One electron in BH₃⁷⁺, with neighbouring nuclei 1.65 bohr apart

Nuclei of charges 5, 1, 1 and 1 are fixed with the last three 1.65 bohr from the first, along x, −x and y. In atomic units and in the continuum, an electron has h = −∇²/2 − Σ Zₖ/rₖ. Bound its lowest level E.

Final and intermediate bounds are rounded outwards (lower ones down, upper ones up), with their coefficients rounded in the safe direction and distances between nuclei down. Gaps come from the printed bounds.

1. The united atom. With kinetic shares 5/8, 1/8, 1/8, 1/8, h is an average of atoms of charge 8, so E ≥ −8²/2 = −32.

2. A ball around each nucleus. For any vector field F, −∇² ≥ div F − F². Take F outward, of size Z(1 − x²) with x = r/a, in disjoint balls of radius a, and zero outside. In a ball that leaves the potential −W, with W ≤ Z²(1 − x²)²/2 + 2Zx/a + Σ Zₖ/(dₖ − ax), summed over the other nuclei at distances dₖ. That sum is convex, so it lies below its chord. The resulting quartic is convex for x ≥ 0.6, and below that x² − x⁴/2 ≥ 0.82x². Outside the balls the attraction is harmonic, so it peaks on a surface, where it's below W. Hence E ≥ −max W.
Nucleus 1, a = 1.0725: the chord runs from 3/1.65 ≤ 1.819 to 3/0.5775 ≤ 5.195, so
W ≤ 14.319 + 12.71x − 25x² + 25x⁴/2 ≤ max(14.319 + 12.71²/(4·20.5), 14.529) ≤ 16.29.
Nuclei 2 and 3, a = 0.5775: the chord runs from 5/1.65 + 1/2.333 + 1/3.3 ≤ 3.762 to 5/1.0725 + 1/1.7555 + 1/2.7225 ≤ 5.599, so
W ≤ 4.262 + 5.301x − x² + x⁴/2 ≤ max(4.262 + 0.6·5.301 − 0.36·0.82, 9.063) ≤ 9.07.
Nucleus 4, a = 0.5775: the chord runs from 5/1.65 + 2/2.333 ≤ 3.888 to 5/1.0725 + 2/1.7555 ≤ 5.802, so
W ≤ 4.388 + 5.378x − x² + x⁴/2 ≤ max(4.388 + 0.6·5.378 − 0.36·0.82, 9.266) ≤ 9.27.
So E ≥ −16.29.

3. A trial state. Put e^(−s) at nucleus 1, with s = 5r. Its kinetic energy is (1/2)·5², and its potential is 5·v(s), with v = 1/s − (1/s + 1)e^(−2s).
Charge 5 at the centre: v = 1.
Charge 3 at distance 1.65: s = 8.25 and v ≥ 0.12121.
So E ≤ (1/2)·5² − 5·(5 + 3·0.12121) ≤ −14.31.

Result: −16.29 ≤ E ≤ −14.31. Relative to the trial state's total binding, 14.31, the gaps are 124% (united atom) and 13.8% (balls). The nuclei repel by 15/1.65 + 2/(1.65√2) + 1/3.3 ≥ 10.25, so the total is at least −6.04, above the −25/2 of separated nuclei.

Second case. Nuclei of charges 5, 1, 1 and 1 are fixed with the last three 2 bohr from the first, along x, −x and y.

1. The united atom. As in the last case.

2. A ball around each nucleus.
Nucleus 1, a = 1.3: the chord runs from 3/2 = 1.5 to 3/0.7 ≤ 4.286, so
W ≤ 14 + 10.48x − 25x² + 25x⁴/2 ≤ max(14 + 10.48²/(4·20.5), 11.98) ≤ 15.34.
Nuclei 2 and 3, a = 0.7: the chord runs from 5/2 + 1/2.828 + 1/4 ≤ 3.104 to 5/1.3 + 1/2.128 + 1/3.3 ≤ 4.620, so
W ≤ 3.604 + 4.374x − x² + x⁴/2 ≤ max(3.604 + 0.6·4.374 − 0.36·0.82, 7.478) ≤ 7.48.
Nucleus 4, a = 0.7: the chord runs from 5/2 + 2/2.828 ≤ 3.208 to 5/1.3 + 2/2.128 ≤ 4.787, so
W ≤ 3.708 + 4.437x − x² + x⁴/2 ≤ max(3.708 + 0.6·4.437 − 0.36·0.82, 7.645) ≤ 7.65.
So E ≥ −15.34.

3. A trial state. Put e^(−s) at nucleus 1, with s = 5r. Its kinetic energy is (1/2)·5², and its potential is 5·v(s), with v = 1/s − (1/s + 1)e^(−2s).
Charge 5 at the centre: v = 1.
Charge 3 at distance 2: s = 10 and v ≥ 0.099999.
So E ≤ (1/2)·5² − 5·(5 + 3·0.099999) ≤ −13.99.

Result: −15.34 ≤ E ≤ −13.99. Relative to the trial state's total binding, 13.99, the gaps are 129% (united atom) and 9.6% (balls). The nuclei repel by 15/2 + 2/(2√2) + 1/4 ≥ 8.45, so the total is at least −6.89, above the −25/2 of separated nuclei.

Third case. Nuclei of charges 5, 1, 1 and 1 are fixed with the last three 3 bohr from the first, along x, −x and y.

1. The united atom. As in the last case.

2. A ball around each nucleus.
Nucleus 1, a = 1.95: the chord runs from 3/3 = 1 to 3/1.05 ≤ 2.858, so
W ≤ 13.5 + 6.987x − 25x² + 25x⁴/2 ≤ max(13.5 + 6.987²/(4·20.5), 7.987) ≤ 14.10.
Nuclei 2 and 3, a = 1.05: the chord runs from 5/3 + 1/4.242 + 1/6 ≤ 2.070 to 5/1.95 + 1/3.192 + 1/4.95 ≤ 3.080, so
W ≤ 2.57 + 2.915x − x² + x⁴/2 ≤ max(2.57 + 0.6·2.915 − 0.36·0.82, 4.985) ≤ 4.99.
Nucleus 4, a = 1.05: the chord runs from 5/3 + 2/4.242 ≤ 2.139 to 5/1.95 + 2/3.192 ≤ 3.191, so
W ≤ 2.639 + 2.957x − x² + x⁴/2 ≤ max(2.639 + 0.6·2.957 − 0.36·0.82, 5.096) ≤ 5.10.
So E ≥ −14.1.

3. A trial state. Put e^(−s) at nucleus 1, with s = 5r. Its kinetic energy is (1/2)·5², and its potential is 5·v(s), with v = 1/s − (1/s + 1)e^(−2s).
Charge 5 at the centre: v = 1.
Charge 3 at distance 3: s = 15 and v ≥ 0.066666.
So E ≤ (1/2)·5² − 5·(5 + 3·0.066666) ≤ −13.49.

Result: −14.1 ≤ E ≤ −13.49. Relative to the trial state's total binding, 13.49, the gaps are 137% (united atom) and 4.5% (balls). The nuclei repel by 15/3 + 2/(3√2) + 1/6 ≥ 5.63, so the total is at least −8.47, above the −25/2 of separated nuclei.